A ladder of bounds on the lowest ¹Σ⁺ and ³Σ⁺ levels of two electrons on three charges 1/2 (line with spacings R and 5R/4, R = 5 bohr)

Two electrons move in the continuum around fixed point charges: X(1), X(2) and X(3) lie on a line in that order, with spacings R and 5R/4, where R = 5. In atomic units Ĥ = h₁ + h₂ + 1/r₁₂, with h = −∇²/2 − (1/2)/r_X(1) − (1/2)/r_X(2) − (1/2)/r_X(3). Energies omit the Coulomb energy among the centres, (1/4)/5 + (1/4)/6.25 + (1/4)/11.25 ≈ 0.112. The point group is C∞v, of whose rotations about the z axis only multiples of 45° are used to sort the states. In each of the sectors ¹Σ⁺ (totally symmetric) and ³Σ⁺, the levels are E₀ ≤ E₁ ≤ …, with each multiplet counted once. Enclose E₀.

Bounds are rounded outwards (lower ones and ρ down, upper ones up). Percentage gaps come from the printed numbers.

The simplest bound unites the centres. With the hydrogen-like g_A = −∇²/2 − 1.5/r_A, h = (1/3)g_X(1) + (1/3)g_X(2) + (1/3)g_X(3), so dropping the repulsion and filling each g's shells gives at least −2.25 for singlets (1s²) and −1.40625 for triplets (1s 2s). The states of h below −0.052 are counted by the eigenvalues above 1 of its Birman–Schwinger kernel. Expanding that in 1518 Sturmians, with a bound on the rest, shows that eigenvalue number 32 is at most 0.968, so there are only 31: 11×σ + 6×π + 3×δ + φ. Gaussian orbitals |i⟩ approximate those, and 3×π + 4×σ + δ more allow for correlation. Bounds on their residuals prove h ≥ Σ eᵢ|i⟩⟨i| − 0.052(1 − P), where P projects on all 43. These are the main ones used below, with their radius about the centre of charge, their mean inverse distance from each kind of centre (which shows where they sit) and their e:

orbital | √⟨r²⟩ | ⟨1/r_X(1)⟩ | ⟨1/r_X(2)⟩ | ⟨1/r_X(3)⟩ | e
1σ | 3.87 | 0.28 | 0.45 | 0.16 | −0.3147
2σ | 5.95 | 0.26 | 0.20 | 0.34 | −0.2556
3σ | 6.06 | 0.29 | 0.29 | 0.28 | −0.2168
4σ | 8.7 | 0.13 | 0.16 | 0.12 | −0.1280
5σ | 11 | 0.12 | 0.13 | 0.14 | −0.1088

¹Σ⁺ has 15·16/2 (σ⊗σ) + 9·10/2 (π⊗π) + 4·5/2 (δ⊗δ) + 1·2/2 (φ⊗φ) = 176 configurations. ³Σ⁺ has 15·14/2 (σ⊗σ) + 9·8/2 (π⊗π) + 4·3/2 (δ⊗δ) = 147 configurations. Without repulsion a configuration has its bare energy, the sum of its e. A state with an electron outside P is only known to lie above −0.3147 − 0.052 = −0.3667, a ceiling on every bound from these orbitals. Bazley's projection restores part of the repulsion: by Cauchy–Schwarz, 1/r₁₂ is at least the operator that is (Q r₁₂ Q)⁻¹ on a set Q of configurations and 0 elsewhere, so that replacement lowers every level.

Alone in Q, a configuration is lifted by 1/⟨r₁₂⟩, which is less than its true ⟨1/r₁₂⟩, while the others stay at their bare energies. The lowest few are:

sector | configuration | bare | ⟨r₁₂⟩ | bare + 1/⟨r₁₂⟩ | ⟨1/r₁₂⟩
¹Σ⁺ | (1σ)² | −0.3147 − 0.3147 = −0.6294 | 4.636 | −0.41 | 0.292
¹Σ⁺ | 1σ 2σ | −0.3147 − 0.2556 = −0.5703 | 5.692 | −0.39 | 0.236
¹Σ⁺ | 1σ 3σ | −0.3147 − 0.2168 = −0.5315 | 6.088 | −0.37 | 0.267
¹Σ⁺ | (2σ)² | −0.2556 − 0.2556 = −0.5112 | 7.166 | −0.37 | 0.223
¹Σ⁺ | 2σ 3σ | −0.2556 − 0.2168 = −0.4724 | 5.014 | −0.27 | 0.290
³Σ⁺ | 1σ 2σ | −0.3147 − 0.2556 = −0.5703 | 7.766 | −0.44 | 0.149
³Σ⁺ | 1σ 3σ | −0.3147 − 0.2168 = −0.5315 | 6.852 | −0.39 | 0.167
³Σ⁺ | 2σ 3σ | −0.2556 − 0.2168 = −0.4724 | 9.899 | −0.37 | 0.124
³Σ⁺ | 1σ 4σ | −0.3147 − 0.1280 = −0.4427 | 8.857 | −0.33 | 0.130
³Σ⁺ | 1σ 5σ | −0.3147 − 0.1088 = −0.4235 | 10.76 | −0.33 | 0.115

With Q made of all configurations of the lowest orbitals (26 s in all), each sector's first two levels are bounded as follows:

orbitals | size of Q in ¹Σ⁺ | E₀ ≥ | E₁ ≥ | size of Q in ³Σ⁺ | E₀ ≥ | E₁ ≥
1 | 1 | −0.5703 | −0.5315 | 0 | −0.5703 | −0.5315
2 | 3 | −0.5315 | −0.4724 | 1 | −0.5315 | −0.4724
3 | 6 | −0.4498 | −0.4427 | 3 | −0.4462 | −0.4427
5 | 7 | −0.4496 | −0.4427 | 3 | −0.4462 | −0.4427
8 | 13 | −0.4495 | −0.4235 | 7 | −0.4460 | −0.4235
12 | 25 | −0.4494 | −0.4055 | 16 | −0.4457 | −0.4055
18 | 47 | −0.4492 | −0.3942 | 34 | −0.4457 | −0.3816
31 | 94 | −0.4492 | −0.3940 | 73 | −0.4455 | −0.3814
37 | 134 | −0.4489 | −0.3933 | 109 | −0.4453 | −0.3808
43 | 176 | −0.4487 | −0.3929 | 147 | −0.4451 | −0.3801

For a normalized ψ of K symmetrized correlated Gaussians, λ = ⟨Ĥ⟩ is an upper bound and r = (Ĥ − λ)ψ is the residual. If λ < ρ ≤ E₁, then (Ĥ − E₀)(Ĥ − ρ) ≥ 0, which gives Temple's E₀ ≥ λ − ‖r‖²/(ρ − λ). Even with half its kinetic energy, h is certified to stay above −0.47. So with T the electrons' kinetic energy and any s > 0, Ĥ + c ≥ (T + s)/2 for c = 0.94 + s/2. Dividing the product by Ĥ + c discounts the residual's short wavelengths, and gives the weighted bound E₀ ≥ λ − μ(ρ + c)/(ρ − λ) for a certified μ ≥ 2⟨r|(T + s)⁻¹|r⟩. Both norms are rounded up far enough to cover the rounding of λ.

¹Σ⁺ has ρ = −0.393, s = 0.2 and c = 1.04:

K | λ | ‖r‖² | μ | Temple's bound | weighted bound | seconds
4 | −0.435 | 0.0377 | 0.0204 | −1.333 | −0.750 | 0.2
8 | −0.4423 | 0.0275 | 0.00994 | −1.001 | −0.5728 | 0.4
16 | −0.4464 | 0.0204 | 0.00306 | −0.829 | −0.4835 | 1
32 | −0.44754 | 0.0118 | 0.000633 | −0.664 | −0.45505 | 2.3
64 | −0.44777 | 0.00468 | 8.84×10⁻⁵ | −0.5333 | −0.44882 | 4.7
128 | −0.447808 | 0.00190 | 9.20×10⁻⁶ | −0.4825 | −0.447917 | 13
256 | −0.44781160 | 0.000716 | 8.34×10⁻⁷ | −0.4609 | −0.44782145 | 45

In the last row ρ − λ = 0.05481160, so the weighted bound subtracts 8.34×10⁻⁷·0.647/0.05481160 ≤ 0.00000985.

³Σ⁺ has ρ = −0.381, s = 0.2 and c = 1.04:

K | λ | ‖r‖² | μ | Temple's bound | weighted bound | seconds
4 | −0.433 | 0.0377 | 0.0184 | −1.158 | −0.667 | 0.2
8 | −0.4401 | 0.0271 | 0.00734 | −0.899 | −0.5220 | 0.4
16 | −0.4433 | 0.0192 | 0.00238 | −0.752 | −0.4685 | 0.8
32 | −0.44424 | 0.0107 | 0.000431 | −0.614 | −0.44874 | 1.8
64 | −0.444402 | 0.00414 | 5.72×10⁻⁵ | −0.5097 | −0.444997 | 4.8
128 | −0.4444215 | 0.00158 | 5.48×10⁻⁶ | −0.4694 | −0.4444785 | 13
256 | −0.44442327 | 0.000574 | 5.30×10⁻⁷ | −0.45348 | −0.44442878 | 45

In the last row ρ − λ = 0.06342327, so the weighted bound subtracts 5.30×10⁻⁷·0.659/0.06342327 ≤ 0.00000551.

Here are the lower bounds together. In brackets is each one's gap to the best upper bound, relative to the ionization energy (the ion's ground energy, from a separate trial function, less this level's upper bound: −0.314 + 0.447 = 0.133 for ¹Σ⁺, −0.314 + 0.444 = 0.130 for ³Σ⁺).

method | ¹Σ⁺ | ³Σ⁺
united centres | −2.25 (1355%) | −1.407 (740%)
bare | −0.6294 (137%) | −0.5703 (97%)
Bazley, one configuration | −0.5703 (92%) | −0.5315 (67%)
Bazley, 43 orbitals | −0.4487 (0.67%) | −0.4451 (0.52%)
Temple | −0.4609 (9.8%) | −0.45348 (7.0%)
weighted | −0.44782145 (0.0074%) | −0.44442878 (0.0042%)
E₀ ∈ | [−0.44782145, −0.44781160] | [−0.44442878, −0.44442327]

³Σ⁺ − ¹Σ⁺ is in [0.00338282, 0.00339818], and the first row whose bound on ³Σ⁺ proves that order is "Bazley, 43 orbitals". Adding at most 0.113 for the centres puts ¹Σ⁺ below −0.334, at least 0.084 below separated centres with one 1s electron on a charge 1/2 and one 1s electron on another charge 1/2 (−1/8 − 1/8 = −0.25), which is not the only way to break up. Adding at most 0.113 for the centres puts ³Σ⁺ below −0.331, at least 0.081 below separated centres with one 1s electron on a charge 1/2 and one 1s electron on another charge 1/2. The lowest triplet is ³Σ⁺, as the same methods give at least −0.3667 in every other sector. The last trial functions have these means, which are not bounds (Σ runs over the electrons, and equivalent centres are averaged):

state | kinetic energy | r₁₂ | 1/r₁₂ | Σ1/r_X(1) | Σ1/r_X(2) | Σ1/r_X(3)
¹Σ⁺ | 0.241 | 9.65 | 0.117 | 0.542 | 0.510 | 0.561
³Σ⁺ | 0.257 | 10.1 | 0.109 | 0.551 | 0.483 | 0.586